Ground-state energy of soft matter in the plane with the soft-core repulsion 1/(1 + (r/0.9)⁸)

Identical classical particles lie in the plane at mean density 1, with the pair energy v(r) = 1/(1 + (r/0.9)⁸). They may coincide. Bound e₀, the infimum of the energy per particle e over all periodic configurations, with any cell and any number of particles in it.

Bounds are rounded outwards (lower ones down, upper ones up). Unless stated otherwise, gaps come from the printed bounds.

Poisson summation gives, for any smooth and rapidly falling radial h,
e = [ĥ(0) − h(0)]/2 + ½ Σ n (v − h)(r) + ½ Σ m ĥ(k),
where n is the mean number of partners at distance r, m ≥ 0 is the Bragg intensity at |k| > 0 (1 for each reciprocal vector of a lattice), and transforms use exp(−2πik·x). The first term is Cohn and Kumar's bound if h ≤ v and ĥ ≥ 0. Numerically v̂(0) = 2.826, and v̂ dips to −0.20 at k = 0.86, so h = v isn't allowed. The triangular crystal has its first Bragg shell at 1.075, and putting that at the dip would take (1.075/0.86)² = 1.6 particles per site.

The best trial crystal from a wider scan, and four of its rivals, with each pair on a site costing v(0) = 1. Both v and e use the unrounded r, and e covers all shells, with the tail bounded.
crystal | per site | first three r (n) on other sites | v(r) | e, at most
triangular | 2 | 1.52 (12), 2.632 (12), 3.039 (12) | 0.0149, 0.000187, 5.91×10⁻⁵ | 0.5911
triangular | 1 | 1.075 (6), 1.861 (6), 2.149 (6) | 0.195, 0.00298, 0.000945 | 0.598
square | 2 | 1.414 (8), 2 (8), 2.828 (8) | 0.0262, 0.00168, 0.000105 | 0.613
square | 1 | 1 (4), 1.414 (4), 2 (4) | 0.301, 0.0262, 0.00168 | 0.662
kagome | 2 | 1.316 (8), 2.28 (8), 2.632 (12) | 0.0456, 0.000590, 0.000187 | 0.687
Thick alternating slabs of two crystals do better: triangular with 2 per site (volume 0.81 per particle, e ≤ 0.70745) and triangular with 1 per site (volume 1.19 per particle, e ≤ 0.32952). The lever rule gives them 1/2 and 1/2 of the particles, so e₀ ≤ 0.5185.

A certificate of degree 3. With x = 0.6πr² and y = πk²/0.6, the transform takes x, x², x³ times e⁻ˣ to 1 − y, 2 − 4y + y², 6 − 18y + 9y² − y³ times 0.6^(−1) e⁻ʸ. So
h = (0.999 + 0.205x + 0.042x² − 0.0272x³) e⁻ˣ has
ĥ = 0.6^(−1) (1.1248 + 0.1166y − 0.2028y² + 0.0272y³) e⁻ʸ.
Interval arithmetic proves h ≤ v and ĥ ≥ 0. It's nearly tight at r = 0 (v = 1.000, h = 0.9990), r = 1.27 (v = 0.05980, h = 0.05959) and k = 0.94 (ĥ = 0.00028). With ĥ(0) = 1.8747 it gives e₀ ≥ 0.437.

Higher degrees, verified in the same way, with the best of five widths. Gaps are relative to the upper bound. The shells (uncertified) are the first with a weight over 0.001 in the relaxed optimum, the cheapest n, m ≥ 0 that obey Poisson's formula to that degree. No configuration need have them.
degree | x/πr² | r (n) | k (m) | lower bound | gap | seconds (for that width)
3 | 0.6 | 0 (0.35), 1.269 (8.74) | 0.943 (6.73) | 0.4398 | 15% | 0.03
7 | 0.4 | 0 (0.4), 1.273 (8.46), 2.286 (13.5) | 0.91 (6.07) | 0.4524 | 13% | 0.08
15 | 0.6 | 0 (0.4), 1.272 (8.41), 2.209 (8.81) | 0.908 (6), 1.578 (6.4) | 0.4535 | 13% | 0.1
27 | 0.3 | 0 (0.4), 1.272 (8.41), 2.203 (8.41) | 0.908 (6), 1.574 (6.01) | 0.4536 | 13% | 0.1
41 | 0.4 | 0 (0.4), 1.272 (8.41), 2.203 (8.41) | 0.908 (6), 1.572 (6) | 0.4536 | 13% | 0.2
So 0.4536 ≤ e₀ ≤ 0.5185.

The gap, from unrounded values, shell by shell in the best trial state (within a slab, m is multiplied by its density):
crystal, per site | shell | n or m | share of gap
triangular, 2 | r = 0 | 1 | under 0.1%
triangular, 2 | r = 1.368 | 12 | 11.1%
triangular, 2 | k = 0.844 | 7.41 | 10.9%
triangular, 2 | k = 1.462 | 7.41 | 0.7%
triangular, 1 | r = 1.172 | 6 | 15.7%
triangular, 1 | r = 2.03 | 6 | 0.6%
triangular, 1 | k = 0.985 | 5.04 | 5.0%
triangular, 1 | k = 1.706 | 5.04 | under 0.1%
The density difference between the slabs, which is intensity near k = 0, supplies 55.1%. Farther shells supply 0.9%.

The last h also proves e₀ ≥ 0.9536ρ − 0.5 at every density ρ. If no two particles are closer than r₀, h ≤ v is only needed beyond it, and degree 41 gives e ≥ 0.4672 for r₀ = 0.2, e ≥ 0.4855 for r₀ = 0.3 and e ≥ 0.5390 for r₀ = 0.5. So no configuration that keeps all particles 0.5 apart can reach e₀.

The relaxed optimum ignores that particles are indivisible. Its shells, unrounded, give the count X in a random disc of area 1.4 the variance 0.146, but an integer with that mean has at least 0.24. Averaging (X − 1)(X − 2) ≥ 0 gives Yamada's condition Σ n γ(r) ≥ 0.8, where γ is the overlap of two such windows, which ends at r = 1.335. So h + λγ ≤ v adds 0.4λ to the bound. With λ ≈ 0.30 and a new h of degree 41, 0.4655 ≤ e₀ ≤ 0.5185, which closes 18% of the gap. The first shells move to r (n) = 0 (0.49), 1.253 (4.7), 1.401 (4.51), 2.336 (11.7).